A one-dimensional mixture of four Bose gases and one Fermi gas with contact repulsion

Spinless particles fill an infinite line, with ħ = 1, total density 1 and pair potentials λc δ(x − x′). We bound the ground-state energy per particle, E, at λ = 0.05, 0.1, 0.5 and 5.

Species | Density | Mass | c with A | c with B | c with C | c with D | c with E
A (boson) | 0.3 | 1 | 8 | 1 | 0 | 1 | 1
B (boson) | 0.1 | 0.5 | 1 | 2 | 4 | 1 | 2
C (boson) | 0.1 | 1.25 | 0 | 4 | 4 | 2 | 0
D (boson) | 0.4 | 2 | 1 | 1 | 2 | 3 | 3
E (fermion) | 0.1 | 1 | 1 | 2 | 0 | 3 | –

Bounds on E and e(γ) are rounded outwards (lower ones down, upper ones up). Gaps come from the printed numbers.

A Lieb–Liniger gas of density n, inverse mass μ and coupling g has the energy density μn³e(γ)/2, with γ = g/(μn). Here e rises from γ at weak coupling to π²/3, and is enclosed from its integral equation, at the unrounded γ. The lowest state of any symmetry is bosonic, so this is a lower bound for any set of species that share μ and g. Split H into such pieces, where the μ's of those that hold a species add to at most its 1/mass, and the g's of those that hold a pair to at most its λc. The pieces' energies add to a lower bound. Like fermions never meet, so their coupling counts as ∞.

λ | Piece | n | μ | g | γ | e(γ) ≥ | Energy
0.05 | ABDE | 0.9 | 0.2 | 0.05 | 0.278 | 0.2206 | 0.01608
0.05 | BC | 0.2 | 0.37 | 0.05 | 0.676 | 0.4691 | 0.00069
0.05 | CD | 0.5 | 0.3 | 0.1 | 0.667 | 0.4640 | 0.00870
0.05 | A | 0.3 | 0.8 | 0.35 | 1.46 | 0.8451 | 0.00913
0.05 | C | 0.1 | 0.13 | 0.05 | 3.85 | 1.552 | 0.00010
0.05 | E | 0.1 | 0.8 | ∞ | ∞ | 3.289 | 0.00132
So E ≥ 0.0360. Unused coupling: BC 0.15, BE 0.05, DE 0.1.
0.1 | ABDE | 0.9 | 0.22 | 0.1 | 0.505 | 0.36907 | 0.02960
0.1 | BC | 0.2 | 0.41 | 0.1 | 1.22 | 0.74215 | 0.00122
0.1 | CD | 0.5 | 0.28 | 0.2 | 1.43 | 0.83279 | 0.01457
0.1 | A | 0.3 | 0.78 | 0.7 | 2.99 | 1.3498 | 0.01421
0.1 | C | 0.1 | 0.11 | 0.1 | 9.09 | 2.2421 | 0.00012
0.1 | E | 0.1 | 0.78 | ∞ | ∞ | 3.2898 | 0.00128
So E ≥ 0.0610. Unused coupling: BC 0.3, BE 0.1, DE 0.2.
0.5 | ABDE | 0.9 | 0.29 | 0.5 | 1.92 | 1.020 | 0.1078
0.5 | BC | 0.2 | 0.59 | 0.28 | 2.37 | 1.172 | 0.0028
0.5 | BE | 0.2 | 0.48 | 0.22 | 2.29 | 1.147 | 0.0022
0.5 | CD | 0.5 | 0.206 | 1 | 9.71 | 2.289 | 0.0295
0.5 | A | 0.3 | 0.71 | 3.5 | 16.4 | 2.623 | 0.0251
0.5 | C | 0.1 | 0.004 | 0.72 | 1800 | 3.282 | 7×10⁻⁶
0.5 | E | 0.1 | 0.23 | ∞ | ∞ | 3.289 | 0.0004
So E ≥ 0.167. Unused coupling: BC 1.72, BE 0.28, DE 1.
5 | ABDE | 0.9 | 0.5 | 5 | 11.1 | 2.383 | 0.4343
5 | BC | 0.2 | 0.8 | 2.9 | 18.1 | 2.675 | 0.0086
5 | BE | 0.2 | 0.5 | 1.94 | 19.4 | 2.709 | 0.0054
5 | A | 0.3 | 0.5 | 35 | 233 | 3.234 | 0.0218
5 | B | 0.1 | 0.2 | 0.16 | 8.00 | 2.146 | 0.0002
So E ≥ 0.470. Unused coupling: BC 17.1, BE 3.06, CC 17.1, CD 10, DD 10, DE 10.

From above, a group of species shares one Lieb–Liniger wavefunction, with μ averaged over its particles and g over its pairs. Groups that overlap are independent, and add the mean field λc n n′ for each two of their species. Separate domains divide the line; n is then the density inside one, and its energy is weighted by its share.

λ | Group | Domain (share) | n | μ | g | γ | e(γ) ≤ | Energy
0.05 | A | 1 (1) | 0.3 | 1 | 0.4 | 1.33 | 0.7925 | 0.01070
0.05 | BC | 1 (1) | 0.2 | 1.4 | 0.175 | 0.625 | 0.4404 | 0.00247
0.05 | D | 1 (1) | 0.4 | 0.5 | 0.15 | 0.750 | 0.5103 | 0.00816
0.05 | E | 1 (1) | 0.1 | 1 | ∞ | ∞ | 3.290 | 0.00165
Mean field adds 0.02200, so E ≤ 0.0450.
0.1 | A | 1 (1) | 0.3 | 1 | 0.8 | 2.67 | 1.261 | 0.01702
0.1 | BC | 1 (1) | 0.2 | 1.4 | 0.35 | 1.25 | 0.7559 | 0.00423
0.1 | D | 1 (1) | 0.4 | 0.5 | 0.3 | 1.50 | 0.8624 | 0.01380
0.1 | E | 1 (1) | 0.1 | 1 | ∞ | ∞ | 3.290 | 0.00165
Mean field adds 0.04400, so E ≤ 0.0807.
0.5 | A | 1 (0.77) | 30/77 | 1 | 4 | 10.3 | 2.330 | 0.0531
0.5 | B | 1 (0.77) | 10/77 | 2 | 1 | 3.85 | 1.554 | 0.0026
0.5 | D | 1 (0.77) | 40/77 | 0.5 | 1.5 | 5.78 | 1.888 | 0.0509
0.5 | C | 2 (0.23) | 10/23 | 0.8 | 2 | 5.75 | 1.885 | 0.0143
0.5 | E | 2 (0.23) | 10/23 | 1 | ∞ | ∞ | 3.290 | 0.0311
Mean field adds 0.1234, so E ≤ 0.276.
5 | A | 1 (0.37) | 30/37 | 1 | 40 | 49.3 | 3.0391 | 0.2997
5 | C | 1 (0.37) | 10/37 | 0.8 | 20 | 92.5 | 3.1522 | 0.0092
5 | B | 2 (0.12) | 5/6 | 2 | 10 | 6.00 | 1.9186 | 0.1332
5 | D | 3 (0.38) | 20/19 | 0.5 | 15 | 28.5 | 2.8747 | 0.3185
5 | E | 4 (0.13) | 10/13 | 1 | ∞ | ∞ | 3.2899 | 0.0973
So E ≤ 0.858.

Method | λ = 0.05 | λ = 0.1 | λ = 0.5 | λ = 5
E ≥, pieces of one species (0.04 s per λ) | 0.0213 | 0.0338 | 0.071 | 0.099
E ≥, pieces of up to two species (0.2 s) | 0.0319 | 0.0530 | 0.133 | 0.283
E ≥, pieces of up to three species (0.2 s) | 0.0353 | 0.0594 | 0.156 | 0.399
E ≥, pieces of up to four species (0.3 s) | 0.0360 | 0.0610 | 0.167 | 0.470
E ≥, pieces of up to five species (0.3 s) | 0.0360 | 0.0610 | 0.167 | 0.470
E ≤, all independent | 0.0454 | 0.0819 | 0.312 | 2.500
E ≤, one group | 1.4476 | 1.4476 | 1.448 | 1.448
E ≤, all apart | 0.1193 | 0.1962 | 0.541 | 1.146
E ≤, best grouping | 0.0450 | 0.0807 | 0.276 | 0.858
best gap/upper bound | 20% | 24% | 39% | 45%